Moment hierarchy for the spin-1 Heisenberg model on a modulated square lattice, J = (0.5, 1, 0.2, 1)

Spins 1 sit on an infinite square lattice with a periodic pattern of couplings. Its 2D cell has four sites (A1, A2, B1, B2), and B1(−1,0) is B1 shifted by (−1,0) cells. Each cell's eight bonds form four symmetry classes:
class 1, J₁ = 0.5: A1–A2 (making dimers)
class 2, J₂ = 1: A1–B1, A1–B1(−1,0), A2–B2, A2–B2(−1,0) (making chains)
class 3, J₃ = 0.2: A1–B2(0,1), A2–B1(−1,−1) (making dimers)
class 4, J₄ = 1: B1–B2 (making dimers)
H = Σ J Sᵢ·Sⱼ counts each bond once, with ħ = 1. Bound the ground-state energy per site, e.

Bounds and proved ranges are rounded outwards (lower ends down, upper ends up), and a tiny safety margin can shift even round values. Gaps and percentages come from the printed numbers.

Let c₁, c₂, c₃, c₄ be the means of ⟨S·S⟩ over each class. Then e = 0.125 c₁ + c₂ + 0.1 c₃ + 0.25 c₄. Squares give a first bound. Their four-spin terms cancel by S×S = iS, and an unbonded pair is given its extreme S·S.
Let S be A1's spin, and L₁ the spin of A2, L₂ the sum over B1, B1(−1,0) and L₃ the spin of B2(0,1). For U = −3.79 S − 0.72 L₁ − L₂ − 0.18 L₃ + iS×(0.72 L₁ + L₂ + 0.18 L₃) and V = 3.79 + S·(0.72 L₁ + L₂ + 0.18 L₃),
  0 ≤ U†·U + V² = 43.0923 + 14.8176 S·L₁ + 19.74 S·L₂ + 3.996 S·L₃ + 1.5552 L₁² + 4.32 L₁·L₂ + 0.7776 L₁·L₃ + 3L₂² + 1.08 L₂·L₃ + 0.0972 L₃².
On average S·L₁ = c₁, S·L₂ = 2c₂, S·L₃ = c₃, L₁² = 2, L₁·L₂ ≤ 2, L₁·L₃ ≤ 1, L₂² ≤ 6, L₂·L₃ ≤ 2 and L₃² = 2, so 14.8176 c₁ + 39.48 c₂ + 3.996 c₃ ≥ −75.9747.
Let S be B1's spin, and L₂ the sum over A1, A1(1,0), L₃ the spin of A2(1,1) and L₄ the spin of B2. For U = −3.79 S − L₂ − 0.18 L₃ − 0.72 L₄ + iS×(L₂ + 0.18 L₃ + 0.72 L₄) and V = 3.79 + S·(L₂ + 0.18 L₃ + 0.72 L₄),
  0 ≤ U†·U + V² = 43.0923 + 19.74 S·L₂ + 3.996 S·L₃ + 14.8176 S·L₄ + 3L₂² + 1.08 L₂·L₃ + 4.32 L₂·L₄ + 0.0972 L₃² + 0.7776 L₃·L₄ + 1.5552 L₄².
On average S·L₂ = 2c₂, S·L₃ = c₃, S·L₄ = c₄, L₂² ≤ 6, L₂·L₃ ≤ 2, L₂·L₄ ≤ 2, L₃² = 2, L₃·L₄ ≤ 1 and L₄² = 2, so 39.48 c₂ + 3.996 c₃ + 14.8176 c₄ ≥ −75.9747.
Multiplying by 0.008436 and 0.01687 and adding gives e ≥ −1.92262 + R, with the remainder R = −0.000002 c₁ + 0.00092 c₂ − 0.00113 c₃ + 0.00003 c₄ (rounded away from zero). Since c₁ ≤ 1, c₂ ≥ −2, c₃ ≤ 1 and c₄ ≥ −2, R ≥ −0.00304. So e ≥ −1.9257.

Any state bounds e from above. These repeat a unit along the given cell vectors, perhaps with commuting or disjoint gates on top, so that interval arithmetic can evaluate them on the infinite lattice.
optimized unit | repeated by | e ≤
eight unentangled spins | (1,2) (1,0) | −1.475 + 10⁻⁶
eight spins with 16 commuting gates exp(−iθSᶻSᶻ), one a bond, in local axes | (1,2) (1,0) | −1.7172
two 8-site clusters | (2,0) (0,2) | −1.7057
two 10-site and one 4-site cluster joined by four 3-site gates | (2,2) (1,−2) | −1.7665

The matrix ⟨P†Q⟩ over any list of operators is positive semidefinite in every state. A ground state averaged over symmetries keeps its energy, so entries can be equated under translations and 4 point operations, and many vanish or coincide by spin symmetries and time reversal. Optimizing over the remaining entries, or moments, is a semidefinite program, whose dual certificate is verified in interval arithmetic. Lists are centred on A1 and B1, with 1 included, and reach is the sum of an operator's sites' distances from the centre, in bonds. For example, with A1, A2, B1 as sites 0 to 2, the matrix's real part, summed over components, includes
P \ Q | S₀ | S₁ | S₂ | iS₀×S₁ | iS₀×S₂
S₀ | 2 | c₁ | c₂ | −c₁ | −c₂
S₁ | c₁ | 2 | ⟨S₁·S₂⟩ | c₁ | 0
S₂ | c₂ | ⟨S₁·S₂⟩ | 2 | 0 | c₂
iS₀×S₁ | −c₁ | c₁ | 0 | 4 − c₁ − ⟨(S₀·S₁)²⟩ | 2⟨S₁·S₂⟩ − Re⟨(S₀·S₁)(S₀·S₂)⟩
iS₀×S₂ | −c₂ | 0 | c₂ | 2⟨S₁·S₂⟩ − Re⟨(S₀·S₁)(S₀·S₂)⟩ | 4 − c₂ − ⟨(S₀·S₂)²⟩

rung | operators added (how many at each centre) | moments | e ≥ | relative gap to −1.7665 | uncertified c₁, c₂, c₃, c₄ | seconds
1 | Sᵢ to reach 1 (5+5) | 11 | −2.9501 | 67% | −2.00, −2.00, −2.00, −2.00 | <0.1
2 | Sᵢ to reach 3 (25+25) | 63 | −2.9501 | 67% | −2.00, −2.00, −2.00, −2.00 | <0.1
3 | Sᵢ·Sⱼ on bonds to reach 5 (36+36) | 213 | −2.9501 | 67% | −2.00, −2.00, −2.00, −2.00 | <0.1
4 | Sᵢ×Sⱼ on bonds to reach 5 (36+36) | 483 | −1.8510 | 4.8% | −1.15, −1.31, −0.83, −1.24 | 0.2
5 | rank-2 SᵢSⱼ on bonds to reach 5 (36+36) | 483 | −1.8508 | 4.8% | −1.14, −1.31, −0.83, −1.24 | 0.2
6 | products of spins two steps apart to reach 2 (42+42) | 1194 | −1.8254 | 3.3% | −1.14, −1.30, −0.78, −1.22 | 0.9
7 | three-spin products to reach 2 (24+24) | 1310 | −1.8207 | 3.1% | −1.15, −1.29, −0.78, −1.22 | 0.9
8 | Sᵢ to reach 5 (61+61); Sᵢ·Sⱼ on bonds to reach 7 (64+64); Sᵢ×Sⱼ on bonds to reach 9 (100+100); rank-2 SᵢSⱼ on bonds to reach 7 (64+64); three-spin products to reach 3 (72+72) | 4450 | −1.8063 | 2.3% | −1.13, −1.28, −0.76, −1.22 | 22
Rank 2 is the symmetric traceless part of the tensor product, and pairs two steps apart get all three products. Three-spin products live on connected triples, as Sᵢ(Sⱼ·Sₖ) and Sᵢ·(Sⱼ×Sₖ). The levels of a two-arm star require 2c₂ ≥ −3, but rungs 1, 2 and 3 have −4.00, −4.00 and −4.00. Rung 4 has −2.62.

Starting from rung 7's −1.8207, each group of operators is either dropped or extended by one shell, and the extensions' gains were used to choose rung 8:
operators | e ≥ if dropped | next reach (how many) | moments | e ≥ if extended
Sᵢ | −1.8772 | 4 (41+41) | 1647 | −1.8178
Sᵢ·Sⱼ on bonds | −1.8324 | 7 (64+64) | 1581 | −1.8206
Sᵢ×Sⱼ on bonds | −1.8757 | 7 (64+64) | 1848 | −1.8143
rank-2 SᵢSⱼ on bonds | −1.8207 | 7 (64+64) | 2119 | −1.8207
products of spins two steps apart | −1.8302 | 4 (138+138) | 2450 | −1.8177
three-spin products | −1.8254 | 3 (72+72) | 2091 | −1.8164
Dropping Sᵢ costs most, 0.0565 or 104% of that rung's gap. Of the extensions that were run, that of Sᵢ×Sⱼ on bonds gains most, 0.0064 or 12% of that rung's gap.

Rung 8 raises the −1.9257 worked out above to −1.8063, with a separate certificate that isn't printed. So −1.8063 ≤ e ≤ −1.7665, which is 0.2915 to 0.3313 below the unentangled state's −1.475. Quantum Monte Carlo on 896 sites at temperature 1/20 gives an uncertified −1.7817 ± 0.0003, 62% of the way from the lower bound to the upper. Minimizing and maximizing a mean under rung 7 and e ≤ −1.7665 bounds it too.
symmetry-averaged mean | rung 8, uncertified | best trial state | proved range
c₁ | −1.132 | −1.110 | −1.479 to −0.688
c₂ | −1.284 | −1.254 | −1.389 to −1.135
c₃ | −0.760 | −0.703 | not run
c₄ | −1.219 | −1.212 | −1.521 to −0.816
S·S on A1–B2 (2 steps) | 0.907 | not run | 0.688 to 0.991
S·S on A1–A2(0,1) (2 steps) | 0.730 | not run | −0.047 to 0.974
S·S on A1–A1(0,1) (3 steps) | −0.712 | not run | −1.108 to 0.165
S·S on A1–A2(1,0) (3 steps) | −0.857 | not run | not run
S·S on A1–B1(0,−1) (4 steps) | 0.675 | not run | not run

At other values of J₃, rung 7 and a state with commuting gates, its repeating unit and angles chosen afresh for each row, give these bounds, beside the rung's uncertified means:
J₃ | e ≥ | e ≤ | relative gap | c₁ | c₂ | c₃ | c₄ | S·S on A1–B2
−0.4 | −1.8956 | −1.7994 | 5.3% | −1.13 | −1.29 | 0.81 | −1.22 | 0.93
−0.2 | −1.8187 | −1.7143 | 6.1% | −1.14 | −1.30 | 0.72 | −1.22 | 0.92
0 | −1.7639 | −1.6310 | 8.1% | −1.18 | −1.31 | 0.00 | −1.23 | 0.91
0.4 | −1.9081 | −1.8108 | 5.4% | −1.13 | −1.28 | −0.95 | −1.20 | 0.92
0.6 | −2.0091 | −1.9113 | 5.1% | −1.10 | −1.26 | −1.06 | −1.18 | 0.91
1 | −2.2387 | −2.1304 | 5.1% | −1.06 | −1.21 | −1.22 | −1.14 | 0.89